A screened interlayer exciton

For layers 0.5 apart with screening length r₀ = 3, the attraction is modelled as v = ∫₀^∞ e^(−t) dt/√(r² + 0.25 + 9t²). In excitonic units the relative motion in the continuum plane has H = −½∇² + V, with V = −v. Enclose E, the lowest level with angular momentum m = 2.

Bounds are rounded outwards (lower ones down, upper ones up), and coefficients so as to lower each tangent and raise the parabola. Gaps and percentages come from the printed numbers.

On radial functions, with measure r dr, H = −½(d²/dr² + (1/r)d/dr) + 2/r² + V. Near 0, v ≈ 0.6846, and far out v ≈ 1/r − 9.125/r³. Since V ≥ −1/r, the Coulomb level with no nodes, n = 5/2, gives E ≥ −1²/(2·2.5²) = −2/25. V is convex in 1/r, so it lies above its tangent at r = 7.8, −0.0151 − 0.7961/r. Hence E ≥ −0.0151 − 0.7961²/(2·2.5²) ≥ −0.0659. V is concave in r², so it lies below the parabola −0.1363 + 0.0004247r² that touches at r = 10. Its frequency is ω = √0.0008494, so E ≤ −0.1363 + 3ω ≤ −0.0488.

The positive function ψ = r² (r + 1.9)^(0.437) exp(−0.35r) has
  Hψ/ψ = V − 0.06125 + 0.3/r + 0.72795/(r + 1.9) + 0.1230155/(r + 1.9)².
Interval arithmetic shows that this exceeds −0.0639 everywhere, so by Barta's theorem E does too.
Some values, each from the unrounded v:
r | r·v | V | tangent | parabola | Hψ/ψ
0.3 | 0.192 | −0.641 | −2.67 | −0.136 | 0.655
1 | 0.466 | −0.466 | −0.811 | −0.136 | 0.0385
2 | 0.649 | −0.325 | −0.413 | −0.135 | −0.0411
5 | 0.849 | −0.170 | −0.174 | −0.126 | −0.0630
7 | 0.900 | −0.129 | −0.129 | −0.115 | −0.0636
10 | 0.939 | −0.0939 | −0.0947 | −0.0938 | −0.0631
20 | 0.980 | −0.0490 | −0.0549 | 0.0336 | −0.0618
50 | 0.996 | −0.0199 | −0.0310 | 0.925 | −0.0611

Temple's E ≥ ⟨H⟩ − variance/(ρ − ⟨H⟩) needs a floor ρ under all but one level of m = 2. The tangent at r = 13, with n = 7/2, gives −0.00499 − 0.8947²/(2·3.5²) ≥ −0.03767. That is used as ρ. The trial φ = r² (1 + 0.41r)exp(−0.41r) has Hφ = r² (0.5043 − 0.0344605r)exp(−0.41r) + Vφ, so ⟨H⟩ ≈ 0.05043 − 0.11316 = −0.06273, the first term being kinetic, with variance 6.79e-6. Subtracting 6.79e-6/0.0251 gives E ≥ −0.06301.

Lehmann's and Ritz's bounds from r² (1 + αr)exp(−αr), with a geometric sequence of α chosen afresh in each row. The moments (uncertified) are Ritz's, and the variance is that of the mixture with the highest Temple bound. Gaps are relative to the binding at the best upper bound.
functions | first α | ratio | ⟨r⟩ | ⟨v⟩ | variance | lower | upper | gap/binding | seconds, given the α
1 | 0.41 | – | 9.20 | 0.113 | 6.8e-6 | −0.06301 | −0.06273 | 0.0045 | 0.007
2 | 0.39 | 2 | 9.52 | 0.110 | 5.0e-7 | −0.062848 | −0.062828 | 3.2e-4 | 0.008
3 | 0.39 | 1.3 | 9.53 | 0.110 | 1.7e-7 | −0.0628364 | −0.0628311 | 8.4e-5 | 0.009
5 | 0.3 | 1.3 | 9.55 | 0.110 | 2.0e-8 | −0.06283400 | −0.06283352 | 7.6e-6 | 0.01
8 | 0.3 | 1.2 | 9.55 | 0.110 | 9.9e-11 | −0.0628335887 | −0.0628335848 | 6.2e-8 | 0.02

So −0.0628335887 ≤ E ≤ −0.0628335848. Half of the variance comes from r < 6.4 with one function, and from r < 0.61 with 8. Relative to the binding energy, the earlier lower bounds fall short of the best upper one by 27% (Coulomb), 4.9% (tangent) and 1.7% (Barta).

Some low levels:
m, level | tangent | parabola | lower | upper
0, 1 | −0.3434 | −0.2029 | −0.265896 | −0.265895
1, 1 | −0.1323 | −0.091 | −0.119878 | −0.119877
0, 2 | −0.1323 | −0.0488 | −0.089922 | −0.089918
2, 1 | −0.0659 | −0.0488 | −0.062834 | −0.062833
1, 2 | −0.0659 | −0.0295 | −0.055244 | −0.055242
0, 3 | −0.0659 | −0.01948 | −0.044961 | −0.044960
So 2p lies at least 0.0299 below 2s, with which 1/r makes it degenerate. The first two s levels' upper bounds give binding energies in the ratio 3.0, against 9 for 1/r.